Boundary terms in a cluster bound for the infinite-U Hubbard model on the frustrated diamond chain at n = 5/9

Spin-½ electrons move on an infinite one-dimensional lattice with sites A, B and C in each cell, and the operators c are projected so that no site is doubly occupied. Each cell's bonds, with the far end's cell offset in brackets, are of two types:
  α (sides): A–B, A–C, B–A(1), C–A(1)
  β (short diagonals): B–C
Coordination numbers are 4 for A, and 3 for B and C.

  H = −Σ_bonds t T_ij,

with T_ij = Σ_σ (c†_iσ c_jσ + h.c.) and n_i = n_i↑ + n_i↓. Here t = 1. There are n = 5/9 electrons per site, or 5/3 per cell, and e is the ground-state energy per site.

Take the cluster A0 B0 C0 A1 B1 C1 A2 B2, with sites numbered 1 to 8 in that order. Sites are named by position, so B1 is site B of cell 1. Which equalities between the means of equivalent operators raise its lower bound on e most, once the weights of H's own terms are optimized?

Bounds are rounded outwards (lower ones down, upper ones up). Gaps and percentages come from the printed numbers.

Averaging a ground state over the lattice's symmetries keeps its energy and gives equivalent terms equal means. The equivalent sites are B ~ C. So if a cluster operator h has the same total coefficient, for each type of term, as one cell of H − μ Σ n_i, then 3e − (5/3)μ = ⟨h⟩, which is at least the lowest level λ of h over all sectors of particle number and Sᶻ. Each bound has its own best μ, and a cluster's means refer to a mixture of the lowest states of h with the right density. The cluster has the bonds α 12 13 24 34 45 46 57 67 78, β 23 56. Equal weights give
  h = −(4/9)(T_12 + T_13 + T_24 + T_34 + T_45 + T_46 + T_57 + T_67 + T_78) − 0.5(T_23 + T_56) − μ[(1/3)(n_1 + n_4 + n_7) + 0.4(n_2 + n_3 + n_5 + n_6 + n_8)],
and e ≥ −0.9799 at μ ≈ 0.44. The largest sector has 560 states. Some of the means that should agree are (uncertified)
  T_12 0.674, T_13 0.674, T_24 0.528, T_34 0.528, T_45 0.494, T_46 0.494, T_57 0.577, T_67 0.577, T_78 0.643;
  T_23 0.618, T_56 0.648;
  n_1 0.560, n_4 0.500, n_7 0.518;
  n_2 0.557, n_3 0.557, n_5 0.547, n_6 0.547, n_8 0.644.
The optimized weights, at μ = 0.52, round to
  h = −0.19(T_12 + T_13)/2 − 1.58(T_24 + T_34)/2 − 1.67(T_45 + T_46)/2 − 0.45(T_57 + T_67)/2 − 0.11 T_78 − 0.43 T_23 − 0.57 T_56 − 0.03 n_1 − 0.42 n_4 − 0.07 n_7 − 0.45(n_2 + n_3)/2 − 0.57(n_5 + n_6)/2 − 0.02 n_8.
With 0, 1, 2, … electrons the lowest levels are about 0.00, −2.25, −3.30, −3.57, −3.677, −3.676, −3.55, −3.14, −1.56. The proved minimum gives e ≥ [−3.6770 + 0.52 × 5/3]/3 ≥ −0.9368. A separate certificate, not shown, has less rounded coefficients, and its own minimum over all particle numbers gives −0.9367.

Upper bounds come from trial states. Uncorrelated sites, filled at random, have energy 0. A Fermi sea with one fixed spin direction on each site (a net spin of 0.28 per site) gives e ≤ −0.6430. Matrix-product states of bond dimension 16, 40 and 100 give e ≤ −0.8966, −0.8998 and −0.9004. A gap is the distance from a lower bound to −0.9004, relative to the energy 0.9004 gained over the uncorrelated sites.

If operators F and G are equivalent in the lattice, a multiple of F − G may be added to h, and the best one forces ⟨F⟩ = ⟨G⟩. We write S_i for the spin at i and S_ij = ½ c†_i σ c_j + h.c. (σ being the Pauli matrices). For the five types of operator whose means disagree most, among simple ones on up to three orbitals, imposing just the most violated relation gives
  T_48 − T_15, with mean 0.184: e ≥ −0.9317;
  n_6 T_48 − n_3 T_15, with mean 0.113: e ≥ −0.9327;
  n_5 T_48 − n_3 T_16, with mean 0.113: e ≥ −0.9327;
  n_2 T_48 − n_8 T_27, with mean 0.1004: e ≥ −0.9351;
  n_3 T_48 − n_8 T_37, with mean 0.1003: e ≥ −0.9351.
Each step below makes such trials and keeps the best, reoptimizing all coefficients. An arrow is a translation, and ~ another symmetry.
step | F | G | their sites | ⟨F⟩, ⟨G⟩ before | both after | lower bound | its rise as a share of the starting gap
1 | T_48 | T_15 | A1 B2 → A0 B1 | −0.055, −0.239 | −0.112 | −0.9317 | 14%
2 | S_7·S_8 | S_6·S_7 | A2 B2 ~ C1 A2 | −0.008, −0.136 | −0.116 | −0.9293 | 6.6%
3 | T_58 | T_36 | B1 B2 ~ C0 C1 | 0.272, 0.089 | 0.148 | −0.9272 | 5.8%
4 | T_15 | T_16 | A0 B1 ~ A0 C1 | −0.137, −0.207 | −0.149 | −0.9264 | 2.2%
5 | T_58 | T_25 | B1 B2 → B0 B1 | 0.150, 0.081 | 0.121 | −0.9259 | 1.4%
6 | S_4·S_23 | S_1·S_23 | A1 B0 C0 ~ A0 B0 C0 | −0.183, −0.221 | −0.191 | −0.9255 | 1.1%
7 | n_3 T_48 | n_8 T_37 | C0 A1 B2 ~ B2 C0 A2 | −0.063, −0.094 | −0.072 | −0.9253 | 0.6%
8 | S_5·S_24 | S_8·S_57 | B1 B0 A1 → B2 B1 A2 | −0.053, −0.074 | −0.058 | −0.9250 | 0.8%
9 | S_7·S_58 | S_4·S_25 | A2 B1 B2 → A1 B0 B1 | −0.110, −0.130 | −0.126 | −0.9246 | 1.1%
10 | S_2·S_47 | S_8·S_47 | B0 A1 A2 ~ B2 A1 A2 | 0.030, 0.014 | 0.023 | −0.9244 | 0.6%
11 | S_6·S_48 | S_6·S_27 | C1 A1 B2 ~ C1 B0 A2 | −0.009, −0.025 | −0.017 | −0.9242 | 0.6%
12 | S_7·S_48 | S_4·S_16 | A2 A1 B2 ~ A1 A0 C1 | −0.026, −0.041 | −0.035 | −0.9239 | 0.8%

Optimizing the weights of H's terms imposes 15 relations and gives −0.9367. Whole families add to that:
family | more relations | lower bound | share of that gap closed
+ T_ij | 9 | −0.9302 | 18%
+ S_i·S_j | 18 | −0.9323 | 12%
+ n_i n_j | 18 | −0.9351 | 4.4%
+ n_k n_i n_j | 33 | −0.9352 | 4.1%
+ the families on up to two orbitals together | 45 | −0.9240 | 35%
The single families' largest mismatches at the optimized weights are T_48 −0.055 against T_15 −0.239; S_7·S_8 −0.025 against S_1·S_2 −0.115; n_1 n_2 0.250 against n_7 n_8 0.237; n_3 n_4 n_8 0.135 against n_3 n_7 n_8 0.120.

Result: −0.9239 ≤ e ≤ −0.9004, a gap of 2.6%. The lower bound comes from step 12, by a separate certificate that is not shown. The best mean-field energy found, −0.6430, is too high by 0.2574 to 0.2809.